Bounds from the relative motion of a pair: 6 electrons (3 up, 3 down) in a 2D trap at coupling 3

In the 2D continuum and in oscillator units, 6 electrons (3 up, 3 down) have H = Σ (pᵢ² + rᵢ²)/2 + Σ 3/rᵢⱼ, with 15 pairs. Bound the lowest energy E.

Final and intermediate bounds are rounded outwards (lower ones down, upper ones up), with their coefficients rounded in the safe direction. Gaps come from the printed bounds.

1. Hall and Post's identity. Σ pᵢ² = ((Σ pᵢ)² + Σ (pᵢ − pⱼ)²)/6, and the same holds for positions. So H is the centre of mass, at 1, plus 1/3 of a sum over pairs of h = −∇² + r²/4 + 9/r. Total spin at least 0 makes at least 3·6·4/8 = 9 of the 15 pairs triplets on average, and those are odd in r. Odd levels lie higher, so that least number is the worst case.

2. The pair. If φu > 0 and Q = r(h − ε)(φu)/φ ≥ 0, then h ≥ ε at that angular momentum, by Barta's inequality. The polynomial u is the series solution of Q = 0, cut off and rounded down.
Even pairs are lowest at ℓ = 0.
ε = 5.5, φ = exp(−0.1r²): Q = −ru″ − (1 − 0.4r²)u′ + (9 − 5.1r + 0.21r³)u.
Then u = 1 + 9r gives Q ≥ 75.9r − 42.3r² + 0.21r³ + 1.89r⁴ ≥ r(r − 2.7)²(10.4 + 1.89r), term by term.
ε = 5.74, φ = exp(−0.165r²): Q = −ru″ − (1 − 0.66r²)u′ + (9 − 5.08r + 0.1411r³)u.
Then u = 1 + 9r + 18.9r² gives Q ≥ 0.32r + 130.3r² − 70.93r³ + 1.269r⁴ + 2.666r⁵ ≥ r²(r − 2.824)²(16.326 + 2.666r), term by term.
ε = 5.89, φ = exp(−0.205r²): Q = −ru″ − (1 − 0.82r²)u′ + (9 − 5.07r + 0.0819r³)u.
Then u = 1 + 9r + 18.9r² + 14.6r³ gives Q ≥ 0.33r + 0.45r² + 66.65r³ − 37.37r⁴ + 1.547r⁵ + 1.195r⁶ ≥ r³(r − 2.83)²(8.310 + 1.195r), term by term.
Odd pairs are lowest at ℓ = 1.
ε = 5.8, φ = r·exp(−0.14r²): Q = −ru″ − (3 − 0.56r²)u′ + (9 − 4.68r + 0.1716r³)u.
Then u = 1 + 3r gives Q ≥ 22.3r − 12.4r² + 0.171r³ + 0.514r⁴ ≥ r(r − 2.73)²(2.977 + 0.514r), term by term.
ε = 6.01, φ = r·exp(−0.195r²): Q = −ru″ − (3 − 0.78r²)u′ + (9 − 4.45r + 0.0979r³)u.
Then u = 1 + 3r + 2.8r² gives Q ≥ 0.15r + 14.1r² − 8.00r³ + 0.293r⁴ + 0.274r⁵ ≥ r²(r − 2.784)²(1.8186 + 0.274r), term by term.
ε = 6.12, φ = r·exp(−0.23r²): Q = −ru″ − (3 − 0.92r²)u′ + (9 − 4.28r + 0.0384r³)u.
Then u = 1 + 3r + 2.84r² + 1.03r³ gives Q ≥ 0.03r² + 2.378r³ − 1.451r⁴ + 0.1090r⁵ + 0.03955r⁶ ≥ r³(r − 2.70)²(0.3225 + 0.03955r), term by term.
The first polynomials give E ≥ 1 + 2·5.5 + 3·5.8 = 29.4, and the last E ≥ 1 + 2·5.89 + 3·6.12 = 31.14.

3. A trial state. Fill the unit oscillator's orbitals, labelled by right and left circular quanta: (0,0) (1,0) (0,1) for both spins. The pair distribution follows from the form factors ⟨a|e^(ik·r)|b⟩, quoted without e^(−x/2), where x = k²/2. Each mode contributes the Laguerre polynomial Lₙ(y) on the diagonal, and the squared modulus (m!/n!)y^(n−m)[Lₘ^(n−m)(y)]² between m < n quanta, with y = x/2. The squared form factors between different orbitals are x/2 for (0,0)(1,0), (0,0)(0,1); x²/4 for (1,0)(0,1).
The diagonal form factors sum to 6 − 2x, whose square is 36 − 24x + 4x².
Exchange removes the sum of all squared moduli, 3 + x² (each spin).
Halving the rest, Σ⟨e^(ik·rᵢⱼ)⟩ = (15 − 12x + x²)e^(−x). By Fourier transformation, xʲe^(−x) adds to ⟨rˢ⟩ the Gaussian's value times (−s/2)(1 − s/2)…(j − 1 − s/2).
In Σ⟨1/rᵢⱼ⟩ the powers of x count as 1, 1/2, 3/4 times √(π/2), which gives (15 − 6 + 3/4)·√(π/2) ≤ 12.220.
No particle can lose a quantum, so the centre of mass is in its ground state, and the relative motion has the oscillator energy 4 + 5 = 9, half of it kinetic.

4. The upper bound. Stretching only the relative coordinates by t gives ⟨H⟩ ≤ 1 + 9/(2t²) + 9t²/2 + 36.66/t. At t = 1.67, E ≤ 37.12.

Result: 31.14 ≤ E ≤ 37.12. Relative to the trial energy's rise above the free level, 37.12 − 10 = 27.12, the gaps are 28.5% (first polynomial) and 22.1% (last polynomial). The pair's numerical solution, which guided each ε, would raise 31.14 to 31.51 (uncertified).

Second case. 6 electrons (3 up, 3 down) have H = Σ (pᵢ² + rᵢ²)/2 + Σ 5/rᵢⱼ, with 15 pairs.

1. Hall and Post's identity. Σ pᵢ² = ((Σ pᵢ)² + Σ (pᵢ − pⱼ)²)/6, and the same holds for positions. So H is the centre of mass, at 1, plus 1/3 of a sum over pairs of h = −∇² + r²/4 + 15/r. Total spin at least 0 makes at least 3·6·4/8 = 9 of the 15 pairs triplets on average, and those are odd in r.

2. The pair.
Even pairs are lowest at ℓ = 0.
ε = 7.5, φ = exp(−0.075r²): Q = −ru″ − (1 − 0.3r²)u′ + (15 − 7.2r + 0.2275r³)u.
Then u = 1 + 15r gives Q ≥ 217.8r − 103.5r² + 0.2275r³ + 3.412r⁴ ≥ r(r − 3.16)²(21.79 + 3.412r), term by term.
ε = 7.7, φ = exp(−0.13r²): Q = −ru″ − (1 − 0.52r²)u′ + (15 − 7.18r + 0.1824r³)u.
Then u = 1 + 15r + 54.4r² gives Q ≥ 0.22r + 716.1r² − 333.9r³ + 2.736r⁴ + 9.922r⁵ ≥ r²(r − 3.259)²(67.407 + 9.922r), term by term.
ε = 7.97, φ = exp(−0.2r²): Q = −ru″ − (1 − 0.8r²)u′ + (15 − 7.17r + 0.09r³)u.
Then u = 1 + 15r + 54.4r² + 80.0r³ + 56.0r⁴ gives Q ≥ 0.23r + 0.45r² + 1.082r³ + 459.7r⁴ − 217.5r⁵ + 7.2r⁶ + 5.04r⁷ ≥ r⁴(r − 3.35)²(40.96 + 5.04r), term by term.
Odd pairs are lowest at ℓ = 1.
ε = 7.8, φ = r·exp(−0.13r²): Q = −ru″ − (3 − 0.52r²)u′ + (15 − 6.76r + 0.1824r³)u.
Then u = 1 + 5r gives Q ≥ 68.24r − 31.2r² + 0.1824r³ + 0.912r⁴ ≥ r(r − 3.311)²(6.2216 + 0.912r), term by term.
ε = 8.04, φ = r·exp(−0.19r²): Q = −ru″ − (3 − 0.76r²)u′ + (15 − 6.52r + 0.1056r³)u.
Then u = 1 + 5r + 8.5r² + 6.5r³ gives Q ≥ 0.48r + 1.2r² + 55.1r³ − 27.1r⁴ + 0.897r⁵ + 0.686r⁶ ≥ r³(r − 3.22)²(5.314 + 0.686r), term by term.
ε = 8.15, φ = r·exp(−0.22r²): Q = −ru″ − (3 − 0.88r²)u′ + (15 − 6.39r + 0.0564r³)u.
Then u = 1 + 5r + 8.57r² + 6.73r³ + 2.55r⁴ gives Q ≥ 0.05r + 0.05r² + 0.1273r³ + 13.29r⁴ − 6.836r⁵ + 0.3795r⁶ + 0.1438r⁷ ≥ r⁴(r − 3.198)²(1.2992 + 0.1438r), term by term.
The first polynomials give E ≥ 1 + 2·7.5 + 3·7.8 = 39.4, and the last E ≥ 1 + 2·7.97 + 3·8.15 = 41.39.

3. A trial state. As in the last case.

4. The upper bound. Stretching only the relative coordinates by t gives ⟨H⟩ ≤ 1 + 9/(2t²) + 9t²/2 + 61.1/t. At t = 1.94, E ≤ 50.63.

Result: 41.39 ≤ E ≤ 50.63. Relative to the trial energy's rise above the free level, 50.63 − 10 = 40.63, the gaps are 27.6% (first polynomial) and 22.7% (last polynomial). The pair's numerical solution would raise 41.39 to 41.83 (uncertified).

Third case. 6 electrons (3 up, 3 down) have H = Σ (pᵢ² + rᵢ²)/2 + Σ 8/rᵢⱼ, with 15 pairs.

1. Hall and Post's identity. Σ pᵢ² = ((Σ pᵢ)² + Σ (pᵢ − pⱼ)²)/6, and the same holds for positions. So H is the centre of mass, at 1, plus 1/3 of a sum over pairs of h = −∇² + r²/4 + 24/r. Total spin at least 0 makes at least 3·6·4/8 = 9 of the 15 pairs triplets on average, and those are odd in r.

2. The pair.
Even pairs are lowest at ℓ = 0.
ε = 10.0, φ = exp(−0.05r²): Q = −ru″ − (1 − 0.2r²)u′ + (24 − 9.8r + 0.24r³)u.
Then u = 1 + 24r gives Q ≥ 566r − 231r² + 0.24r³ + 5.76r⁴ ≥ r(r − 3.65)²(42.28 + 5.76r), term by term.
ε = 10.3, φ = exp(−0.11r²): Q = −ru″ − (1 − 0.44r²)u′ + (24 − 9.86r + 0.2016r³)u.
Then u = 1 + 24r + 140r² + 340r³ gives Q ≥ 6.14r + 73.9r² + 6900r³ − 2900r⁴ + 28.2r⁵ + 68.5r⁶ ≥ r³(r − 3.622)²(524.41 + 68.5r), term by term.
ε = 10.66, φ = exp(−0.205r²): Q = −ru″ − (1 − 0.82r²)u′ + (24 − 9.84r + 0.0819r³)u.
Then u = 1 + 24r + 141r² + 351r³ + 454r⁴ + 332r⁵ + 138r⁶ gives Q ≥ 2.16r + 8.52r² + 3.881r³ + 7.585r⁴ + 33.30r⁵ + 1435r⁶ − 641.8r⁷ + 27.19r⁸ + 11.30r⁹ ≥ r⁶(r − 3.623)²(109.06 + 11.30r), term by term.
Odd pairs are lowest at ℓ = 1.
ε = 10.2, φ = r·exp(−0.065r²): Q = −ru″ − (3 − 0.26r²)u′ + (24 − 9.68r + 0.2331r³)u.
Then u = 1 + 8r gives Q ≥ 182r − 75.4r² + 0.233r³ + 1.86r⁴ ≥ r(r − 3.635)²(13.755 + 1.86r), term by term.
ε = 10.4, φ = r·exp(−0.125r²): Q = −ru″ − (3 − 0.5r²)u′ + (24 − 9.4r + 0.1875r³)u.
Then u = 1 + 8r + 22r² gives Q ≥ 6.6r + 456r² − 185r³ + 1.5r⁴ + 4.12r⁵ ≥ r²(r − 3.75)²(32.4 + 4.12r), term by term.
ε = 10.66, φ = r·exp(−0.19r²): Q = −ru″ − (3 − 0.76r²)u′ + (24 − 9.14r + 0.1056r³)u.
Then u = 1 + 8r + 22r² + 30r³ + 23r⁴ gives Q ≥ 6.86r + 10.9r² + 0.465r³ + 347r⁴ − 138r⁵ + 3.16r⁶ + 2.42r⁷ ≥ r⁴(r − 3.947)²(22.263 + 2.42r), term by term.
The first polynomials give E ≥ 1 + 2·10.0 + 3·10.2 = 51.6, and the last E ≥ 1 + 2·10.66 + 3·10.66 = 54.3.

3. A trial state. As in the last case.

4. The upper bound. Stretching only the relative coordinates by t gives ⟨H⟩ ≤ 1 + 9/(2t²) + 9t²/2 + 97.76/t. At t = 2.24, E ≤ 68.12.

Result: 54.3 ≤ E ≤ 68.12. Relative to the trial energy's rise above the free level, 68.12 − 10 = 58.12, the gaps are 28.4% (first polynomial) and 23.8% (last polynomial). The pair's numerical solution would raise 54.3 to 55.07 (uncertified).